Lowest level of a polyomino of 16 squares with repulsive walls

· A · · · ·
B C D · · ·
· E F G · ·
H I J K L M
N O P · · ·

In the union of these 16 unit squares, a particle has the energy ∫|∇ψ|² + ∮αψ², so that ∂ψ/∂n + αψ = 0 on the boundary. Here α = 1 on every wall. Bound the lowest eigenvalue λ, in the continuum. Also bound s = ∫ψ² over the walls with α = 1, for the normalized ground state.

Bounds are rounded outwards (lower ones down, upper ones up). Gaps and the bounds on s come from the printed numbers.

A constant ψ gives λ ≤ (1×24)/16 = 3/2. Along a straight run of squares, the energy per unit probability is at least the lowest level of an interval with the same length and end coefficients.

direction | runs | length | α at the ends | level ≥
along x | A | 1 | 1, 1 | 1.7070
along x | BCD, EFG, NOP | 3 | 1, 1 | 0.4340
along x | HIJKLM | 6 | 1, 1 | 0.1579
along y | ACEIO | 5 | 1, 1 | 0.2087
along y | B, L, M | 1 | 1, 1 | 1.7070
along y | DFJP | 4 | 1, 1 | 0.2899
along y | GK, HN | 2 | 1, 1 | 0.7401

No square's two runs are cheaper than I's, so slicing gives λ ≥ 0.3666.

From above, try a piecewise bilinear ψ with these corner values:

 ·  2  2  ·  ·  ·  ·
 3  6  7  5  ·  ·  ·
 2  8 15 11  6  ·  ·
 5 13 19 16  8  2  1
 8 15 18 12  6  2  1
 5  9 10  6  ·  ·  ·

Summed over A to P, ∫|∇ψ|² = (124 + 132 + 282 + 352 + 376 + 196 + 336 + 376 + 132 + 168 + 352 + 160 + 6 + 312 + 322 + 448)/6 = 679 and ∫ψ² = (712 + 876 + 3048 + 3424 + 6994 + 8470 + 3948 + 3970 + 9570 + 9588 + 4144 + 808 + 84 + 3234 + 6244 + 4984)/36 = 11683/6. The integral of ψ² is 3107/3 where α = 1. So λ ≤ 10288/11683 ≤ 0.8806.

Hersch's method gives each shared edge its own number p, and adds p∫ψ² over that edge to the energy on one side and −p∫ψ² on the other, which changes nothing in total. Each square then separates into intervals with these Robin coefficients at their ends (α at walls), and λ is at least the lowest square's level. The table gives each interval's two coefficients and its ground state, with rounded constants and coordinates measured within the square, and adds up the exact levels, each rounded down.

square | x ends: ground state | y ends: ground state | level ≥
A | (1, 1): cos(1.31x − 0.65) | (−0.952, 1): sinh(0.944(1−y) + 1.8) | 1.7070 − 0.8906 = 0.8164
B | (1, −0.952): sinh(0.944x + 1.8) | (1, 1): cos(1.31y − 0.65) | −0.8906 + 1.7070 = 0.8164
C | (0.952, −0.064): cos(0.795x − 0.88) | (−0.375, 0.952): sin(0.429(1−y) + 0.42) | 0.6317 + 0.1841 = 0.8158
D | (0.064, 1): cos(0.906x − 0.071) | (−0.502, 1): sinh(0.0586(1−y) + 0.059) | 0.8199 − 0.0035 = 0.8164
E | (1, −0.06): cos(0.814x − 0.89) | (−0.153, 0.375): cos(0.391y + 0.37) | 0.6625 + 0.1531 = 0.8156
F | (0.06, 0.432): cos(0.666x − 0.090) | (−0.047, 0.502): cos(0.611y + 0.077) | 0.4430 + 0.3733 = 0.8163
G | (−0.432, 1): sin(0.338(1−x) + 0.33) | (−0.03, 1): cos(0.838y + 0.036) | 0.1142 + 0.7017 = 0.8159
H | (1, −0.556): sinh(0.312x + 0.32) | (0.143, 1): cos(0.956y − 0.15) | −0.0977 + 0.9143 = 0.8166
I | (0.556, −0.01): cos(0.675x − 0.69) | (0.221, 0.153): cos(0.601y − 0.35) | 0.4550 + 0.3616 = 0.8166
J | (0.01, 0.463): cos(0.641x − 0.016) | (0.401, 0.047): cos(0.636y − 0.56) | 0.4109 + 0.4047 = 0.8156
K | (−0.463, 0.945): sin(0.196(1−x) + 0.20) | (1, 0.03): cos(0.882y − 0.85) | 0.0382 + 0.7779 = 0.8161
L | (−0.945, 0.952): sinh(0.944(1−x) + 2.7) | (1, 1): cos(1.31y − 0.65) | −0.8907 + 1.7070 = 0.8163
M | (−0.952, 1): sinh(0.944(1−x) + 1.8) | (1, 1): cos(1.31y − 0.65) | −0.8906 + 1.7070 = 0.8164
N | (1, −0.337): sin(0.516x + 0.48) | (1, −0.143): cos(0.742y − 0.93) | 0.2661 + 0.5506 = 0.8167
O | (0.337, 0.068): cos(0.613x − 0.50) | (1, −0.221): sin(0.663y + 0.59) | 0.3758 + 0.4401 = 0.8159
P | (−0.068, 1): cos(0.807x + 0.084) | (1, −0.401): sin(0.406y + 0.39) | 0.6520 + 0.1647 = 0.8167

Hence λ ≥ 0.8156, set by E and J. Subdividing tightens this. Each row below uses the optimal p on its grid for the lower bound, and Rayleigh–Ritz with piecewise biquadratic functions for the upper one. Graded parts grow as 1:3:5:… from both ends.

parts per side | numbers p | functions | lower | upper | gap/upper | time
1 | 20 | 89 | 0.8162 | 0.8254 | 1.1% | 10 ms
2 equal | 104 | 305 | 0.8209 | 0.8245 | 0.44% | 20 ms
4 graded | 464 | 1121 | 0.8230 | 0.8242 | 0.15% | 60 ms
8 graded | 1952 | 4289 | 0.82376 | 0.82405 | 0.035% | 0.2 s
16 graded | 8000 | 16769 | 0.823965 | 0.824037 | 0.0087% | 1.1 s

If α = 1 is changed to β, the old ground state shows that the new level is at most 0.824037 + (β − 1)s.

β | lower | upper | hence
0.5 | 0.52711 | 0.52717 | s ≤ 0.594
0.9 | 0.77511 | 0.77523 | s ≤ 0.490
1.1 | 0.86875 | 0.86890 | s ≥ 0.447
1.5 | 1.0170 | 1.0173 | s ≥ 0.385

The best biquadratic trial state has s = 0.468, with 20.0% along the bottom of NOP, 11.7% along the left of E, 9.7% along the bottom of KLM, 9.0% along the left of HN and 49.6% along the other 14.